Bottom of the lowest band, from local energies, in a rectangular lattice with plane group pm

A particle in the infinite continuum has H = −∇² + V, where

V = −0.1 C₁ − 0.1 C₂ + 0.1 C₃
C₁ = cos y
C₂ = sin y
C₃ = cos x cos y

The coordinates are the phases bᵢ·r of the cell's reciprocal basis, so ∇² = ∂x² + 0.75∂y², with energies in units of ħ²b₁²/2m. Reciprocal vectors G = (h, j) have integer entries, and |G|² = h² + 0.75j². Bound the least energy E₀, which is measured from V's mean.

Bounds and percentage ranges are rounded outwards (lower limits down, upper ones up). Percentages come from the printed numbers.

Term by term V ≥ −(0.1×1 + 0.1×1 + 0.1×1) = −0.3, and subdividing the cell proves V ≥ v = −0.224. To improve on E₀ ≥ −0.224, write H = (∇ + ∇S)†·(∇ + ∇S) + ε, with S real and periodic. Here ε = V + ∇²S − |∇S|² is the local energy of exp(−S). The first term is nonnegative and annihilates exp(−S), so min ε ≤ E₀ ≤ max ε (Barta).

Build S from C₁, C₂ and C₃. Each symmetrized wave C below has −∇²C = tC, so its coefficient in ∇Cᵢ·∇Cⱼ is that in CᵢCⱼ times (tᵢ + tⱼ − t)/2.

wave | t | size at most
C₁ | 0.75 | 1
C₂ | 0.75 | 1
C₃ | 1.75 | 1
C₄ = cos x | 1 | 1
C₅ = cos 2y | 3 | 1
C₆ = sin 2y | 3 | 1
C₇ = cos 2x | 4 | 1
C₈ = cos x cos 2y | 4 | 1
C₉ = cos x sin 2y | 4 | 1
C₁₀ = cos 2x cos 2y | 7 | 1

C₁² = 1/2 + (1/2) C₅, so |∇C₁|² = 3/8 − (3/8) C₅
C₁C₂ = (1/2) C₆, so ∇C₁·∇C₂ = −(3/8) C₆
C₁C₃ = (1/2) C₄ + (1/2) C₈, so ∇C₁·∇C₃ = (3/8) C₄ − (3/8) C₈
C₂² = 1/2 − (1/2) C₅, so |∇C₂|² = 3/8 + (3/8) C₅
C₂C₃ = (1/2) C₉, so ∇C₂·∇C₃ = −(3/8) C₉
C₃² = 1/4 + (1/4) C₅ + (1/4) C₇ + (1/4) C₁₀, so |∇C₃|² = 7/16 + (1/16) C₅ − (1/16) C₇ − (7/16) C₁₀

For S = s₁C₁ + s₂C₂ + s₃C₃, ε has mean −0.375 s₁² − 0.375 s₂² − 0.4375 s₃², and its terms include C₁ times −0.1 − 0.75 s₁, C₂ times −0.1 − 0.75 s₂ and C₃ times 0.1 − 1.75 s₃.

The coefficients −2/15, −2/15 and 2/35 would make ∇²S cancel V. Tuned for a term-by-term estimate, S = −0.13 C₁ − 0.13 C₂ + 0.057 C₃ gives
ε = −0.0140964375 − 0.0025 C₁ − 0.0025 C₂ + 0.00025 C₃ + 0.0055575 C₄ − 0.0002030625 C₅ + 0.012675 C₆ + 0.0002030625 C₇ − 0.0055575 C₈ − 0.0055575 C₉ + 0.0014214375 C₁₀.
The waves add up to at most 0.03643 in size, so E₀ ≥ −0.0506.

Tuned for the true minimum, S = −0.11 C₁ − 0.12 C₂ + 0.059 C₃ gives
ε = −0.0114604375 − 0.0175 C₁ − 0.01 C₂ − 0.00325 C₃ + 0.0048675 C₄ − 0.0010800625 C₅ + 0.0099 C₆ + 0.0002175625 C₇ − 0.0048675 C₈ − 0.00531 C₉ + 0.0015229375 C₁₀.
At (π/2, 0), ε ≈ −0.0318, and subdivision proves −0.0347 ≤ ε ≤ 0.020 everywhere.

Since min ε is concave in S, it can be maximized numerically, and then proved by subdivision. The listed waves join S in order of their terms' sizes in the last ε above. The shortfall is measured from the upper end of −0.014580 ≤ E₀ ≤ −0.014579, which Ritz's method and a Schur complement give in 480 fully symmetric functions (the ground state is positive, so it has that symmetry).

waves in S | rounded coefficients of C₁, C₂, C₃ | E₀ ≥ | relative shortfall | time
C₁, C₂ and C₃ | −0.11, −0.12, 0.059 | −0.0345 | 137% | 28 ms
+ C₆, C₉ | −0.12, −0.13, 0.060 | −0.0255 | 75% | 44 ms
+ C₄, C₈, C₁₀ | −0.13, −0.13, 0.057 | −0.0161 | 10% | 58 ms
+ C₅, C₇ | −0.13, −0.13, 0.057 | −0.0160 | 9.7% | 75 ms
+ 10 more from the previous row's ε | −0.13, −0.13, 0.057 | −0.01475 | 1.2% | 0.1 s
+ 20 more from the previous row's ε | −0.13, −0.13, 0.057 | −0.01469 | 0.76% | 0.4 s

Add one wave to C₁, C₂ and C₃ and optimize again, for six of the seven others. C₄ with a rounded coefficient of 0.0095 gives E₀ ≥ −0.0269 (removing 38% of the shortfall), C₆ with 0.0049 gives −0.0261 (42%), C₈ with −0.0014 gives −0.0336 (4.5%), C₉ with −0.0029 gives −0.0278 (34%) and C₁₀ with 0.00065 gives −0.0339 (3.0%). C₅ removes little or nothing.

Second-order perturbation theory gives −0.1²×(1/2)/0.75 − 0.1²×(1/2)/0.75 − 0.1²×(1/4)/1.75 ≈ −0.014762, which is provably too low, by 1.2% to 1.3% of |E₀|.